Ground-state bootstrap of three planar rotors with ferromagnetic coupling

The angles φⱼ have period 2π, and nⱼ = −i ∂/∂φⱼ has no cut-off. H = n₁² + 0.5n₂² + n₃² + V, with
  V = 4 cos 2φ₁ − 6 cos(φ₁ − φ₃) − 6 cos(φ₁ − φ₂) + 4 cos 2φ₂ − 6 cos(φ₂ − φ₃) + 4 cos 2φ₃.
Bound the ground energy E₀ on both sides.

Bounds are rounded outwards (lower ones down, upper ones up). Gaps and growth factors come from the printed numbers.

The ground state is invariant under (φ₁, φ₂, φ₃) → (−φ₁, −φ₂, −φ₃), (φ₁, φ₂, φ₃) → (φ₁ + π, φ₂ + π, φ₃ + π) and (φ₁, φ₃) → (φ₃, φ₁). For an angle θ, write i[H, θ] = 2κm with [θ, m] = i, and V′ = i[m, V]. The stationarity of m sin tθ is the recursion 2κt⟨m cos tθ m⟩ = ⟨V′ sin tθ⟩ − ½κt³⟨cos tθ⟩. For instance, at t = 1:
  θ = 2φ₁: κ = 4, m = 0.5n₁, V′ = −4 sin 2φ₁ + 3 sin(φ₁ − φ₃) + 3 sin(φ₁ − φ₂)
    ⟨m cos θ m⟩ = (−4 − 4⟨cos 2φ₁⟩ + 3⟨cos(φ₁ + φ₂)⟩ + 3⟨cos(φ₁ + φ₃)⟩ + 4⟨cos 4φ₁⟩ − 3⟨cos(3φ₁ − φ₃)⟩ − 3⟨cos(3φ₁ − φ₂)⟩)/16
  θ = φ₁ − φ₃: κ = 2, m = 0.5n₁ − 0.5n₃, V′ = −4 sin 2φ₁ + 6 sin(φ₁ − φ₃) + 3 sin(φ₁ − φ₂) + 3 sin(φ₂ − φ₃) + 4 sin 2φ₃
    ⟨m cos θ m⟩ = 0.75 − ⟨cos(φ₁ + φ₃)⟩ − 0.25⟨cos(φ₁ − φ₃)⟩ + 0.375⟨cos(φ₁ − φ₂)⟩ + 0.375⟨cos(φ₂ − φ₃)⟩ + 0.5⟨cos(3φ₁ − φ₃)⟩ − 0.75⟨cos(2φ₁ − 2φ₃)⟩ − 0.375⟨cos(2φ₁ − φ₂ − φ₃)⟩ − 0.375⟨cos(φ₁ + φ₂ − 2φ₃)⟩ + 0.5⟨cos(φ₁ − 3φ₃)⟩

For a real periodic F, H is the local energy ε = (H exp F)/exp F plus a positive form in the operators ∂ⱼ − ∂ⱼF. Take
  F = −0.6 cos 2φ₁ + 0.5 cos(φ₁ − φ₃) + 0.6 cos(φ₁ − φ₂) − 0.9 cos 2φ₂ + 0.6 cos(φ₂ − φ₃) − 0.6 cos 2φ₃
  ∂₁F = 1.2 sin 2φ₁ − 0.5 sin(φ₁ − φ₃) − 0.6 sin(φ₁ − φ₂)
  ∂₂F = 0.6 sin(φ₁ − φ₂) + 1.8 sin 2φ₂ − 0.6 sin(φ₂ − φ₃)
  ∂₃F = 0.5 sin(φ₁ − φ₃) + 0.6 sin(φ₂ − φ₃) + 1.2 sin 2φ₃
  ε = −3.04 + 1.6 cos 2φ₁ + 1.26 cos(φ₁ + φ₂) + 1.2 cos(φ₁ + φ₃) − 5.18 cos(φ₁ − φ₃) − 5.4 cos(φ₁ − φ₂) + 2.2 cos 2φ₂ + 1.26 cos(φ₂ + φ₃) − 5.4 cos(φ₂ − φ₃) + 1.6 cos 2φ₃ + 0.72 cos 4φ₁ − 0.6 cos(3φ₁ − φ₃) − 0.72 cos(3φ₁ − φ₂) + 0.25 cos(2φ₁ − 2φ₃) + 0.3 cos(2φ₁ − φ₂ − φ₃) + 0.27 cos(2φ₁ − 2φ₂) + 0.3 cos(φ₁ + φ₂ − 2φ₃) − 0.6 cos(φ₁ − 3φ₃) + 0.18 cos(φ₁ − 2φ₂ + φ₃) − 0.54 cos(φ₁ − 3φ₂) + 0.81 cos 4φ₂ − 0.54 cos(3φ₂ − φ₃) + 0.27 cos(2φ₂ − 2φ₃) − 0.72 cos(φ₂ − 3φ₃) + 0.72 cos 4φ₃
A sum of squares proves ε ≥ −21.7, so E₀ ≥ −21.7.

At level L, an operator O combines products of up to L of V's exponentials, and of up to L − 1 with one nⱼ. Every state has ⟨O†O⟩ ≥ 0, and the ground state is stationary and has ⟨O†[H, O]⟩ ≥ 0 too. The least and greatest ⟨H⟩ that they allow bound E₀, by exactly checked semidefinite duals. The gap is from the lower bound to the best trial energy, relative to the zero-point energy, E₀ − min V ≈ 9.47.

L | operators | lower, from ⟨O†O⟩ alone | lower | upper | gap | seconds
1 | 16 | −20.94 | −20.91 | none | 0.041 | 0.1
2 | 106 | −20.5315 | −20.5267 | −18.39 | 1.4×10⁻⁴ | 10

Trial states give E₀ ≤ −20.38 (a product state) and E₀ ≤ −20.5254 (all |nⱼ| ≤ 13). With constraints left out at level 2:

restriction | lower | distance from the best trial energy grows by
no exponential multiplies an nⱼ | −20.564 | ×30
⟨O†[H, O]⟩ ≥ 0 only at level 1, stationarity kept | −20.5309 | ×4.2
no product of two exponentials | −20.541 | ×12

The constraints bound other means too. The last two columns are uncertified.

mean of | certified at level 2, with ⟨H⟩ ≤ the trial energy | an optimum of ⟨O†O⟩ ≥ 0 at level 1 | product state
cos(φ₁ − φ₂) | [0.89158, 0.89177] | 0.89 | 0.88
cos(φ₁ − φ₃) | [0.87328, 0.87351] | 0.87 | 0.86
cos 2φ₁ | [−0.72959, −0.72920] | −0.73 | −0.74
cos 2φ₂ | [−0.80346, −0.80300] | −0.79 | −0.81

The harmonic approximation min V + ½Σω, with min V ≈ −30 and ω ≈ 4.65, 7.10, 8.25, gives −20, which is provably too high.